Stretching zero-point energy of CdCl₂

Consider the 2 bonds of CdCl₂, leaving out all other motion: 1 and 2 are Cd–Cl (2.283 Å, a = 1.42 Å⁻¹). With Δrᵢ a bond's extension and aᵢ its Morse parameter, let xᵢ = aᵢΔrᵢ ∈ ℝ, pᵢ = −i∂/∂xᵢ and yᵢ = 1 − exp(−xᵢ). Wilson's kinetic matrix and B3LYP/def2-TZVPP force constants, rounded and without couplings under 0.4%, give symmetric matrices g and f. In cm⁻¹, H = p·gp + y·fy, with

p·gp = 1.27(p₁² + p₂²) − 0.6p₁p₂,
y·fy = 26900(y₁² + y₂²) − 380y₁y₂.

Bound its lowest eigenvalue E. All claims are about this model, not about experiment.

Bounds, including any figure marked "at least" or "at most", are rounded outwards (lower ones down, upper ones up); within lower bounds, ε and d·η/2 are rounded up, and the bonds' energies down, while the full N is shrunk slightly. The percentages below come from the printed numbers.

Uncoupled, each bond would be a Morse oscillator with energy √(gᵢᵢfᵢᵢ) − gᵢᵢ/4, in all 2·184.515 = 369.030. Since |2gᵢⱼpᵢpⱼ| ≤ ε(gᵢᵢpᵢ² + gⱼⱼpⱼ²) for ε = |gᵢⱼ|/√(gᵢᵢgⱼⱼ), and likewise for f, paying for the cross terms leaves the shares (0.763, 0.763) of the gᵢᵢ and (0.992, 0.992) of the fᵢᵢ. So E ≥ 2·160.56 = 321.12, and with one quantum in bond 1 the next level is at least 640.79.

Completing a square with any vector field F(x) gives p·gp ≥ div F − F·g⁻¹F. Take F = N(y − η) for a matrix N with diagonal d, so that div F = Σdᵢ(1 − yᵢ), and put η = f⁻¹d/2. What remains is a quadratic form, and

E ≥ tr N − d·η/2 whenever f − Nᵀg⁻¹N ⪰ 0.

For N = diag(160.9, 160.9) that matrix has the pivots 5310, 40.9, and E ≥ 321.8 − 0.49. The choice N = √(gf) makes the matrix vanish. Its trace is half the sum of the harmonic frequencies 321.9, 412.5, which before their rounding is at least 367.1929. It has d = (183.60, 183.60) and η = (0.00344, 0.00344), whose unrounded values give d·η/2 ≤ 0.6310. A rounded version that passes the test exactly is N = [183.59, −22.63; −22.63, 183.59], which gives 366.549.

From above, take the product of exp(−bᵢ(1 − mᵢ)xᵢ + bᵢyᵢ), with b = (145.5, 145.5) and means ⟨y⟩ = m = (0.00346, 0.00346). Its energy is 184.15 (kinetic) + 184.24 (variances) + 0.64 (m·fm). Ritz's method multiplies it by polynomials in y. Each distance below is to the best opposite bound, 366.564975 or 366.565007, relative to the anharmonic correction 0.6310.

method | bound | distance | time
N diagonal | ≥ 321.31 | 7170% | 20 ms
N full (4 entries) | ≥ 366.5619 | 0.49% | 3 ms
degree 0 (1 function) | ≤ 369.1 | 402% | 10 ms
degree 2 (6 functions) | ≤ 366.588 | 3.6% | 10 ms
degree 4 (15 functions) | ≤ 366.56531 | 0.053% | 20 ms
degree 6 (28 functions) | ≤ 366.565007 | 0.0051% | 10 ms

Temple's inequality, with the variance 0.008597 at degree 6 and the next level's bound 640.79, gives E ≥ 366.564975. That beats the full N. So 366.564975 ≤ E ≤ 366.565007 for CdCl₂, and the uncoupled value is too high by at least 2.4.

Relative to the diagonal, bonds 1 and 2 are coupled by −0.236 in g and −0.007 in f, and their y's have correlation −0.116 in the Ritz state. Ignoring it costs at most 46 from below (N diagonal) and at most 2.6 from above (a product).

Gaps and ratios use the printed bounds unless stated. Intermediate decimals and uncertified values are each rounded from full precision. The final lower bound is from Temple's inequality. The rounded N that is printed proves less.